Rabi model: lowest level of a sector

A doublet (σz = ±1, σ₊ = σ₋† = |↑⟩⟨↓|) couples to an untruncated oscillator a. In units of a's quantum,
H = a†a + 0.1σz + (a + a†)(σ₊ + σ₋).
Enclose the lowest energy E among the states that H connects to |0,↓⟩ (no quanta).

Bounds are rounded outwards (lower ones down, upper ones up). Gaps, misses and percentage errors come from the printed numbers.

aσ₊ annihilates |0,↓⟩, and a†σ₊ and a†σ₋ alternately generate |0,↓⟩, |1,↑⟩, |2,↓⟩, |3,↑⟩, |4,↓⟩, …. In this chain d(n) = ⟨n|H|n⟩ and β(n) = ⟨n−1|H|n⟩², counting sites from 0.
|2j,↓⟩: d(2j) = 2j − 0.1, β(2j) = 2j.
|2j+1,↑⟩: d(2j+1) = (2j+1) + 0.1 = 2j + 1.1, β(2j+1) = 2j+1.
Thus d = −0.1, 1.1, 1.9, 3.1, 3.9, 5.1, 5.9, 7.1, … and β = 0, 1, 2, 3, 4, 5, 6, 7, ….

For any weight q > 0, a link can lower the energy by at most qψ(n)² + (β/q)ψ(n−1)², by a completed square. So H ≥ diag R, with R(n) = d(n) − q(n) − β(n+1)/q(n+1) and q(0) = 0. The weights q(2j) = 2j and q(2j+1) = 2j+1 give
R(2j) = 2j − 0.1 − 2j − 1 = −1.1,
R(2j+1) = 2j + 1.1 − (2j+1) − 1 = −0.9.
So R = −1.1, −0.9, −1.1, −0.9, −1.1, … and E ≥ R(0) = −1.1.

Now keep sites 0 to 7 exact. For the tail, q(2j) = 0.8(2j) and q(2j+1) = 0.8(2j+1) give
R(2j) = 2j − 0.1 − 0.8(2j) − 1.25 = 0.4j − 1.35,
R(2j+1) = 2j + 1.1 − 0.8(2j+1) − 1.25 = 0.4j − 0.95.
Beyond site 7, R(n) ≥ R(8) = 0.25 ≥ x = −1.018, so there the pivots of H − x, eliminated inwards by p(n) = d(n) − x − β(n+1)/p(n+1), are at least q(n). From q(8) = 6.4, rounding down:
p(7): 8.118 − 8/6.4 → 6.868
p(6): 6.918 − 7/6.868 → 5.898
p(5): 6.118 − 6/5.898 → 5.1
p(4): 4.918 − 5/5.1 → 3.937
p(3): 4.118 − 4/3.937 → 3.101
p(2): 2.918 − 3/3.101 → 1.95
p(1): 2.118 − 2/1.95 → 1.092
p(0): 0.918 − 1/1.092 → 0.002
All are positive, so E ≥ −1.018. The state ψ = (50, −46, 33, −19, 9, −4, 2, −1) has Σψ² = 6168 and Σdψ² = −250 + 2327.6 + 2069.1 + 1119.1 + 315.9 + 81.6 + 23.6 + 7.1 = 5694, and the links subtract 2(2300√1 + 1518√2 + 627√3 + 171√4 + 36√5 + 8√6 + 2√7) ≥ 11960.3, so ⟨H⟩ ≤ (5694 − 11960.3)/6168 ≤ −1.015.

The coupling lowers the level by S = d(0) − E ≈ 0.917. Each row is a separate certificate, whose pivots keep more digits than the worked ones.
last site kept | lower (pivots) | upper (chain cut there) | gap/S | time
1 | −1.13 | −0.66 | 0.51 | 4 ms
2 | −1.08 | −0.88 | 0.22 | 3 ms
4 | −1.022 | −1.006 | 0.017 | 4 ms
6 | −1.01692 | −1.01639 | 5.8e-4 | 3 ms
9 | −1.0167790 | −1.0167779 | 1.2e-6 | 3 ms
11 | −1.0167787707 | −1.0167787611 | 1.0e-8 | 5 ms

The bound −1.1 misses by 9.1% of S, of which 96.1% is ⟨R⟩ − R(0) and 3.9% the dropped squares. Uncertified, ⟨a†a⟩ ≈ 0.943 and ⟨σz⟩ ≈ −0.200.

Second-order perturbation theory about site 0 gives −0.1 − 1/1.2 ≈ −0.933, which is too high by 9.1% of S. Fourth order adds (1/1.2²)(1/1.2 − 2/2) ≈ −0.116, and the sum, −1.049, is too low by 3.5% of S. Without the odd links (rotating-wave approximation) the lowest level is the unpaired |0,↓⟩, at −0.1, which is too high by 100% of S.

With the couplings scaled by λ, new round weights, and the miss and S taken from each row's upper bound:
λ | bound from the least R | E | its miss/S
0.25 | −0.16250 | [−0.15253, −0.15252] | 19%
0.5 | −0.3500 | [−0.3151, −0.3150] | 16%
1.5 | −2.3500 | [−2.2524, −2.2523] | 4.5%
2 | −4.1000 | [−4.0008, −4.0007] | 2.5%
3 | −9.1000 | [−9.0003, −9.0002] | 1.1%